Lowest energy at 1 flux quantum per cell in a hexagonal lattice with plane group p3m1

A spinless charge in the infinite plane has H = (−i∇ − A)² + V, with

V = −0.05 C₁ − 0.05 C₂
C₁ = cos x + cos y + cos(x − y)
C₂ = sin x − sin y − sin(x − y)

The coordinates are the phases bᵢ·r of the cell's reciprocal basis, so ∇² = ∂x² + ∂x∂y + ∂y², with energies in units of ħ²b₁²/2m. Reciprocal vectors G = (h, j) have integer entries, and |G|² = h² + hj + j². Lengths are in units of 1/b₁. The field B = curl A is uniform, and B times the cell's area is 2π × 1. Bound the bottom E₀ of the spectrum.

Bounds are rounded outwards (lower ones down, upper ones up) unless marked ≈, and the factors exp(−X/2) and √(1 − exp(−X)) below are rounded up. Percentages come from the printed numbers.

The cell's area is 4π²/√0.75, so B ≈ 0.13783222, and without V the Landau levels are (2n + 1)B. Term by term V ≥ −(0.05×3 + 0.05×3) = −0.3, and subdividing the cell proves V ≥ v = −0.151. Hence E₀ ≥ B + v ≥ −0.0132. By the diamagnetic inequality, E₀ is also at least its value with no field, which plane waves put above −0.0072. To mix the two, let K = (−i∇ − A)² ≥ B and write H = 0.8K + (0.2K + V). The bracket is at least the bottom of −0.2∇² + V, which plane waves put above −0.0293. So E₀ ≥ 0.8B − 0.0293 ≥ 0.0809, better than either.

Let P project on the lowest Landau level. It turns a wave exp(iG·r) into exp(−X/2) times a unitary, with X = |G|²/2B. These are the waves of V and V²:

wave | G² | sum of coefficients' sizes ≤ | X | exp(−X/2) ≤
C₁ | 1 | 3 | 3.628 | 0.164
C₂ | 1 | 3 | 3.628 | 0.164
C₃ = cos(2x − y) + cos(x − 2y) + cos(x + y) | 3 | 3 | 10.9 | 0.005
C₅ = sin 2x − sin 2y − sin(2x − 2y) | 4 | 3 | 14.5 | 0.001

So ‖PVP‖ ≤ 0.15×0.164 + 0.15×0.164 = 0.0492. Each wave leaks out of the level with amplitude √(1 − exp(−X)), so the squared coupling to higher levels is at most (0.15×0.987 + 0.15×0.987)² ≤ 0.0877. It's also at most ‖PV²P‖, and
V² = 0.0075 − 0.005 C₂ + 0.005 C₃ + 0.0025 C₅
makes that at most 0.0075 + 0.015×0.164 + 0.015×0.005 + 0.0075×0.001 ≤ 0.0101. The two blocks of H are at least B − 0.0492 ≥ 0.08863 and 3B + v ≥ 0.26249. The 2×2 matrix with that diagonal and squared coupling 0.0101 gives E₀ ≥ 0.0426, which is no improvement. From above, the level's Gaussian state damps each wave by exp(−X). Centred at (0, 0)π, where C₁ ≈ 3.00 and C₂ ≈ 0, it gives E₀ ≤ 0.1339.

The unitaries for (1, 0) and (0, 1) commute up to exp(±2πi × 1), so they reduce to plain phases exp(iθ₁) and exp(iθ₂). Now let P keep N levels. At each θ, Ritz's method gives an upper bound. Any E < (2N + 1)B + v is a lower one if no eigenvalue falls below it on subtracting [PV²P − (PVP)²]/[(2N + 1)B + v − E] (Schur). The best state's energy is stationary in θ, so a grid of half-spacing δ misses it by at most ½Σ|V(G)|(|h| + |j|)²δ² ≈ 0.212δ², an allowance that the lower bounds include.

N | (2N + 1)B + v | E₀ ≥ | E₀ ≤ | width/(B − E₀) | allowance for θ | time
1 | 0.26 | 0.0811 | 0.1045 | 64% | 8.0×10⁻⁵ | 1.1 s
2 | 0.54 | 0.0948 | 0.1045 | 27% | 8.0×10⁻⁵ | 0.6 s
4 | 1.09 | 0.0998 | 0.1037 | 11% | 8.0×10⁻⁵ | 0.6 s
8 | 2.19 | 0.101521 | 0.101552 | 0.085% | 8.9×10⁻⁶ | 0.7 s
32 | 8.81 | 0.1015263 | 0.1015353 | 0.025% | 8.9×10⁻⁶ | 1.3 s

So 0.1015263 ≤ E₀ ≤ 0.1015353, and the lattice lowers the energy by between 0.0362969 and 0.0363060. The lowest level's upper bound alone finds 92% of the proved 0.0362969. At other fields:

flux quanta | B | E₀ | B − E₀
0 | 0 | [−0.0072, −0.0071] | [0.0071, 0.0072]
1 | 0.13783222 | [0.1015263, 0.1015353] | [0.0362969, 0.0363060]
2 | 0.27566 | [0.2255, 0.2258] | [0.0498, 0.0502]